Contact forces on a line: energy bounds for ABCD with masses 2 : 4 : 1 : 2

Particles on a continuous line, at zero total momentum, have H = Σpᵢ²/2mᵢ − Σgᵢⱼ δ(xᵢ − xⱼ), with ħ = 1, masses m_A = 2, m_B = 4, m_C = 1 and m_D = 2, and couplings g_AB = 2, g_AC = 2, g_AD = 1, g_BC = 1, g_BD = 0 and g_CD = 3. Bound the bottom E of the spectrum of ABCD, and test its stability.

Bounds given as decimals are rounded outwards (lower ones down, upper ones up), and decimal values of ε down. Percentages come from the printed numbers.

Pairs. If the kinetic energy is shared out as Σaᵢⱼpᵢⱼ², with pᵢⱼ conjugate to xᵢ − xⱼ, each attractive pair contributes at least −g²/4a. With μ the reduced mass, the naive a = 1/(6μ) drops the pairs' overall motion, and Hall and Post's a = (mᵢ + mⱼ)/(2μΣm) does not. Their optimized version also mixes spectators' momenta into each pᵢⱼ (particles are numbered alphabetically). Percentages are gaps to the best upper bound, relative to its size.
The attractive pairs AB, AC, AD, BC and CD get a = (1/8, 1/4, 1/6, 5/24, 1/4) and E ≥ −8 − 4 − 3/2 − 6/5 − 9 = −237/10 (117%), or a = (1/4, 1/4, 2/9, 25/72, 1/4) and E ≥ −4 − 4 − 9/8 − 18/25 − 9 ≥ −18.85 (73%). With p₁₂ = (p₁ − p₂)/2 + (1/46)(p₃ + p₄), p₁₃ = (p₁ − p₃)/2 + (15/74)p₂, p₁₄ = (p₁ − p₄)/2 + (7/36)p₂ − (1/72)p₃, p₂₃ = (p₂ − p₃)/2 + (7/38)p₁ − (1/76)p₄ and p₃₄ = (p₃ − p₄)/2 − (1/72)(p₁ + p₂), the shares can be a = (0.3031, 0.3914, 0.1926, 0.1926, 0.5609), rounded down, and E ≥ −12.47 (14%).

Orderings. Cut space into the orderings of the particles, and split each contact's g into shares y and y′ for the two orderings that meet there. In one ordering, give the particles numbers u that step up by y from left to right. Completing the squares |∂ᵢΨ + 2mᵢuᵢΨ|², with Σmu shifted to 0, absorbs those shares and leaves the energy ε = −2[Σmu² − (Σmu)²/Σm], so E ≥ min ε. One choice is y = g/2. Another is Barta's, 2mᵢuᵢ = −∂ᵢ ln ψ for ψ = exp(−Σκᵢⱼ|xᵢ − xⱼ|) with κ = μg, and then ε is ψ's local energy. Mirror images are counted together.
Here κ = 8/3 (AB), 4/3 (AC), 1 (AD), 4/5 (BC), 0 (BD) and 2 (CD).
ordering | ε for y = g/2 | 2mu from ψ | its ε
ABCD | −172/9 | −5, 28/15, 2/15, 3 | −161/18
ABDC | −76/9 | −5, 28/15, −1, 62/15 | −1393/90
ACBD | −61/9 | −5, −22/15, 52/15, 3 | −997/90
ACDB | −181/9 | −5, −22/15, 3, 52/15 | −997/90
ADBC | −13/9 | −5, −1, 28/15, 62/15 | −1393/90
ADCB | −193/9 | −5, −1, 38/15, 52/15 | −1009/90
BACD | −307/9 | −52/15, 1/3, 2/15, 3 | −341/90
BADC | −151/9 | −52/15, 1/3, −1, 62/15 | −929/90
BCAD | −13 | −52/15, −38/15, 3, 3 | −829/90
BDAC | −37/9 | −52/15, −3, 7/3, 62/15 | −1229/90
CABD | −76/9 | −62/15, −7/3, 52/15, 3 | −1229/90
CBAD | −9 | −62/15, −28/15, 3, 3 | −1213/90
Halving is limited by BACD, where u = (0, 1, 2, 7/2) and E ≥ −2[61/2 − 11²/9] = −307/9 (213%). Barta's choice is limited by ABDC, and gives E ≥ −1393/90 (42%).

Best shares. Maximizing min ε, with y + y′ ≥ g at each contact, is a convex problem, whose solution is rounded here. The last column compares its multipliers with the orderings' probabilities in the best one-term trial state, each rounded so that they add up to 1.
ordering | y | ε | probability
ABCD | 1.279, −0.001, 1.073 | −11.11 | 0.095 / 0.105
ABDC | 1.235, −0.333, 1.927 | −11.10 | 0.121 / 0.102
ACBD | 0.728, 1.001, 0.314 | −11.10 | 0.068 / 0.064
ACDB | 0.575, 1.438, −0.314 | −11.10 | 0.059 / 0.056
ADBC | 0.917, 0.333, 1.576 | −11.10 | 0.071 / 0.063
ADCB | 0.725, 1.562, −0.576 | −11.11 | 0.058 / 0.057
BACD | 0.721, 0.266, 1.039 | −11.12 | 0.082 / 0.122
BADC | 0.765, −0.113, 1.961 | −11.11 | 0.106 / 0.119
BCAD | −0.401, 1.734, 0.275 | −11.10 | 0.068 / 0.075
BDAC | −0.227, 1.113, 1.425 | −11.11 | 0.078 / 0.072
CABD | 1.272, 0.984, 0.227 | −11.10 | 0.097 / 0.082
CBAD | 1.401, 1.016, 0.083 | −11.11 | 0.097 / 0.083
So E ≥ −11.12, and with six decimals in y, E ≥ −11.11 (1.9%, 0.09 s).

Upper bounds. The state exp(−Σ c × gap between neighbours) is continuous if each rate c depends only on the two groups that the gap separates, and an ordering then has weight Π1/c, as does its mirror image.
Barta's ψ has c = 5 (A|BCD), 52/15 (B|ACD), 62/15 (C|ABD), 3 (D|ABC), 47/15 (AB|CD), 97/15 (AC|BD) and 6 (AD|BC), and the weighted mean of its ε gives E ≤ −10.41. Rates (4.9, 4.2, 3.8, 3.7, 3.9, 6.4, 6.3) give −10.78, and a sum of six such terms gives −10.90 (5.3 s).

Result. The same method bounds the fragments, whose energies are the break-up thresholds. For the whole cluster, −11.11 ≤ E ≤ −10.90. The thresholds obey E(ACD) ≥ −6.23, E(CD) + E(AB) ≥ −5.67, E(ABC) ≥ −5.50 and E(BCD) ≥ −3.72, and the rest are no lower than the last, so ABCD is stable by at least 4.6.